One proton and two neutrons in the 0g9/2 shell with J = 0 and J = 2 pairing: bounds on the lowest I = 5/2, T = 1/2 level

One proton and two neutrons occupy one j = 9/2 orbit, a finite basis of 20 states, as in the simplest model of ⁸³Nb on a ⁸⁰Zr core. In MeV,
H = −n₀ − 0.25 n₂,
where n_J counts the pairs of angular momentum J = 0, …, 9 (isospin 1 for even J, 0 for odd). Bound E, the lowest of the two levels with total spin I = 5/2 and isospin T = 1/2.

Bounds are rounded outwards (lower ones down, upper ones up). Gaps and percentages come from the printed numbers.

⟨H⟩ depends only on the mean n_J ≥ 0, so minimizing it under any conditions that every state obeys bounds E from below. There are 3·2/2 = 3 pairs, so E ≥ 3·(−1) = −3. Written as a sum over pairs, T² fixes Y = n₀ + n₂ + n₄ + n₆ + n₈ at T(T + 1)/2 + 3·3·1/8 = 3/2. Likewise I² fixes X = 2 n₁ + 6 n₂ + 12 n₃ + 20 n₄ + 30 n₅ + 42 n₆ + 56 n₇ + 72 n₈ + 90 n₉ at I(I + 1) + 3·1·j(j + 1) = 35/4 + 297/4 = 83. These sum rules give −1.500, at n₀ = 3/2, n₅ = 1/26 and n₇ = 19/13.

The square of the rank-k multipole operator (k = 2, …, 9) can't be negative. Recoupled into pairs, it is G_k = 3 + 2 Σ R_k(J) n_J ≥ 0, with R_k(J) = −10(−1)^J{9/2 9/2 J; 9/2 9/2 k} (a 6j symbol). The isovector one (k ≥ 1) is G′_k = 9 + 2 (Σ_(J even) − 3 Σ_(J odd)) R_k(J) n_J ≥ 0. The SO(5) quasi-spin Casimir gives n₀ = [(3 − v)(23 − v)/4 + t(t + 1) − 3/4]/10 at seniority v and reduced isospin t. State counting allows (v, t) = (3, 1/2), so n₀ = 0.

Of these 18 inequalities the minimum violates two. Each step imposes the violated one that raises the bound most.
1. Imposing n₀ ≤ 0 gives E ≥ −0.375, at n₂ = 3/2, n₅ = 5/13 and n₇ = 29/26. In its place, G₃ (which was −0.73) would give no gain.
Now all 18 hold. The linear program's multipliers give a certificate, in which no term after the first is negative in this sector. Using Σ n_J = 3,
H = −0.375 + 0.25 n₄ + 0.25 n₆ + 0.25 n₈ + 0.75 (−n₀) − 0.25 (Y − 3/2) ≥ −0.375.
Leaving out one group at a time, the linear program falls to −1.500 without seniority, and can spare the G′_k, the even-rank G_k or the odd-rank G_k.

Trial states in this sector bound E from above. One of greatest G₂, with n_J ≈ 0, 0, 0.90, 0.35, 0.54, 0.16, 0.06, 0.99, 0, 0, gives E ≤ −0.226. The best I = 5/2, T = 1/2 vector in 32 determinants (20 ms), with n_J ≈ 0, 0, 1.08, 0.11, 0.11, 0.67, 0.30, 0.71, 0, 0, gives E ≤ −0.270. The best vector's excess of 0.105 MeV over −0.375 comes from the certificate's terms (multiplier times value in the unrounded state), led by 0.25·0.303 for n₆ (72%) and 0.25·0.114 for n₄ (27%). The other 1% is rounding.

For O of the form a†a†a† (T1) or a†a†a (T2), the three-body terms of O†O + OO† ≥ 0 cancel, which leaves 49 matrix conditions on the n_J, of size ≤ 10. Another minimum of the linear program satisfies them all, so they gain nothing.
conditions | E ≥ | gap | time
sum rules | −1.500 | 123% | <1 ms
linear program | −0.375 | 11% | 2 ms
+ T1 | −0.375 | 11% | 20 ms
+ T2 | −0.375 | 11% | 60 ms
Gaps to the upper bound are shares of the 1 MeV spread of the pair energies. So −0.375 ≤ E ≤ −0.270 MeV.

For 3 nucleons and I = 5/2, each isospin has its own value of Y, and so its own two lower bounds and upper bound:
T | levels | linear program | + T1, T2 | E ≤
1/2 | 2 | −0.38 | −0.38 | −0.27
3/2 | 1 | −0.51 | −0.48 | −0.20
The best trial state has T = 1/2, but these figures don't exclude T = 3/2 as the lowest.